A lower bound from overlapping impurity models for a C₁₇H₁₃ cation with three hexagons in the Hubbard model

The neutral parent is C₁₇H₁₃, with the SMILES C=CC1=Cc2cccc3cc(C=C)cc(c23)[CH]1. Its 17 carbons, numbered in that order, have one π orbital each, and the 19 bonds are 1–2–…–13, 14–15–16, 3–17, 5–16, 9–16, 11–14 and 15–17. The Hamiltonian is H = −t Σ hᵢⱼ + U Σ nᵢ↑nᵢ↓, where hᵢⱼ = Σσ (c†ᵢσ cⱼσ + h.c.) hops along a bond. Here t = 1 and U = 4, so energies are in units of t.

We bound E₀, the lowest energy of this finite lattice model with 16 π electrons, by writing H as small impurity models plus free electrons.

Bounds are rounded outwards (lower ones down, upper ones up). Gaps and their percentages come from the printed numbers.

The Hückel levels are ±2.491, ±1.970, ±1.834, ±1.414, ±1.286, ±1, ±0.684, ±0.657 and 0, so 16 free electrons close a shell below a gap of 0.657. The best determinant found, with Sᶻ = 1, gives −9.579 and a matrix-product state of bond dimension 320 gives E₀ ≤ −12.033. The difference, 2.454, serves as the correlation energy.

Let P be the spin-summed density matrix of free electrons at a temperature τ. For τ = 1, the best of seven tried for single atoms, the chemical potential is −0.18 and the occupations, each rounded from its full value, are 1.82, 1.71, 1.68, 1.55, 1.50, 1.39, 1.25, 1.23, 0.91, 0.60, 0.59, 0.47, 0.38, 0.34, 0.24, 0.21 and 0.13. In P, atom i is tied to just one other orbital, its bath fᵢ ∝ Σ Pᵢⱼcⱼ over j ≠ i. Since 4n↑n↓ = 2(n − 1)² + 2(n − 1), we take from H, for each atom, the two-orbital piece 2(nᵢ − 1)² − vΣσ(c†ᵢσfᵢσ + h.c.) + a(nᵢ − 1) + b(Σσ f†ᵢσfᵢσ − 1), with fᵢ normalized. What remains has no interaction, and the lowest energies of all the parts add up to a lower bound, although the fᵢ overlap. A piece's lowest energy is taken over all electron numbers. Below, fᵢ is row i of 100P, rounded and without its smallest entries, for the first of the equivalent atoms; v, a and b are tuned; and the slack is the piece's mean in the symmetry-averaged trial state less its bound.

atoms | fᵢ ∝ | v | a | b | energy ≥ | slack
1, 13 | 43c₂ − 3c₄ − 3c₁₇ | 0.47 | 0.71 | 0.25 | −0.3849 | 0.039
2, 12 | 43c₁ + 38c₃ − 2c₅ − 2c₁₅ | 0.59 | 0.55 | 0.21 | −0.5549 | 0.103
3, 11 | 38c₂ + 38c₄ + 38c₁₇ − 4c₁₆ − 2c₆ − 2c₁₄ | 0.76 | 0.68 | 0.33 | −0.8293 | 0.159
4, 10 | 39c₅ + 38c₃ − 5c₁₅ − 3c₁ − 2c₇ − 2c₉ | 0.51 | 0.74 | 0.28 | −0.4418 | 0.142
5, 9 | 39c₄ + 38c₆ + 37c₁₆ − 5c₈ − 5c₁₇ − 2c₂ − 2c₁₀ − 2c₁₄ | 0.8 | 0.57 | 0.16 | −0.9006 | 0.152
6, 8 | 41c₇ + 38c₅ − 5c₉ − 2c₃ − 2c₁₅ | 0.53 | 0.71 | 0.27 | −0.4699 | 0.134
7 | 41c₆ + 41c₈ − 5c₁₆ − 2c₄ − 2c₁₀ | 0.65 | 0.64 | 0.19 | −0.6553 | 0.109
14, 17 | 39c₁₅ + 38c₁₁ − 5c₉ − 3c₁₃ − 2c₃ − 2c₅ | 0.53 | 0.73 | 0.29 | −0.4699 | 0.143
15 | 39c₁₄ + 39c₁₇ + 37c₁₆ − 5c₄ − 5c₁₀ − 2c₂ − 2c₆ − 2c₈ − 2c₁₂ | 0.79 | 0.54 | 0.15 | −0.8823 | 0.152
16 | 37c₅ + 37c₉ + 37c₁₅ − 5c₇ − 4c₃ − 4c₁₁ | 0.61 | 0.7 | 0.32 | −0.5879 | 0.157

The 17 pieces add up to at least −10.2281. H's one-body matrix less theirs has eigenvalues e = −1.8255, −1.4817, −1.3376, −1.0160, −0.9403, −0.8344, −0.7907, −0.7881, −0.7858, −0.7857, −0.7841, −0.7821, −0.7637, −0.7340, −0.7328, −0.7120 and −0.4055, and the remainder is Σ e(n − 1) over those orbitals, plus (U/2)(16 − 17) = −2. With 16 electrons Σ e(n − 1) is at least −2.529, so E₀ ≥ −2 − 2.529 − 10.2281 = −14.7571. The 17 pieces' slacks add up to 2.162, which is 79% of the 2.7241 between this and the upper bound. The pieces take so much hopping that the gap at the Fermi level shrinks from 0.657 to almost nothing in the remainder.

With P unrounded, τ sets how far the baths reach. A piece can also be a bond with its baths (orthogonalized to it and each other), any one-body terms and tuned shares of U. Each bound is found and verified in about 0.6 s for atoms and 2.8 s for bonds, and gaps are shares of the correlation energy.

τ | neighbours' share of Σ Pᵢⱼ², i ≠ j | E₀ ≥ from 17 atoms | gap | E₀ ≥ from 19 bonds | gap
0.1 | 85% | −16.039 | 163% | −13.938 | 78%
0.2 | 89% | −15.724 | 150% | −13.823 | 73%
0.3 | 91% | −15.434 | 139% | −13.727 | 69%
0.5 | 95% | −15.013 | 121% | −13.506 | 60%
0.7 | 97% | −14.821 | 114% | −13.331 | 53%
1 | 99% | −14.755 | 111% | −13.200 | 48%
2 | 99.9% | −14.918 | 118% | −13.410 | 56%

Without baths, the bounds and gaps are −22.671 (433%) for atoms, −18.847 (278%) for bonds, −15.657 (148%) for triples and −14.026 (81%) for connected sets of four. At best, −13.200 ≤ E₀ ≤ −12.033. At other U, the best of those temperatures give:

U | best determinant | E₀ ≤ | τ | E₀ ≥ from atoms | gap | τ | E₀ ≥ from bonds | gap
0.5 | −20.776 | −20.846 | 0.1 | −20.967 | 173% | 0.1 | −20.892 | 66%
1 | −18.884 | −19.174 | 0.1 | −19.610 | 150% | 0.1 | −19.333 | 55%
2 | −15.104 | −16.264 | 0.5 | −17.586 | 114% | 0.2 | −16.850 | 51%
8 | −5.712 | −7.897 | 2 | −11.761 | 177% | 2 | −9.797 | 87%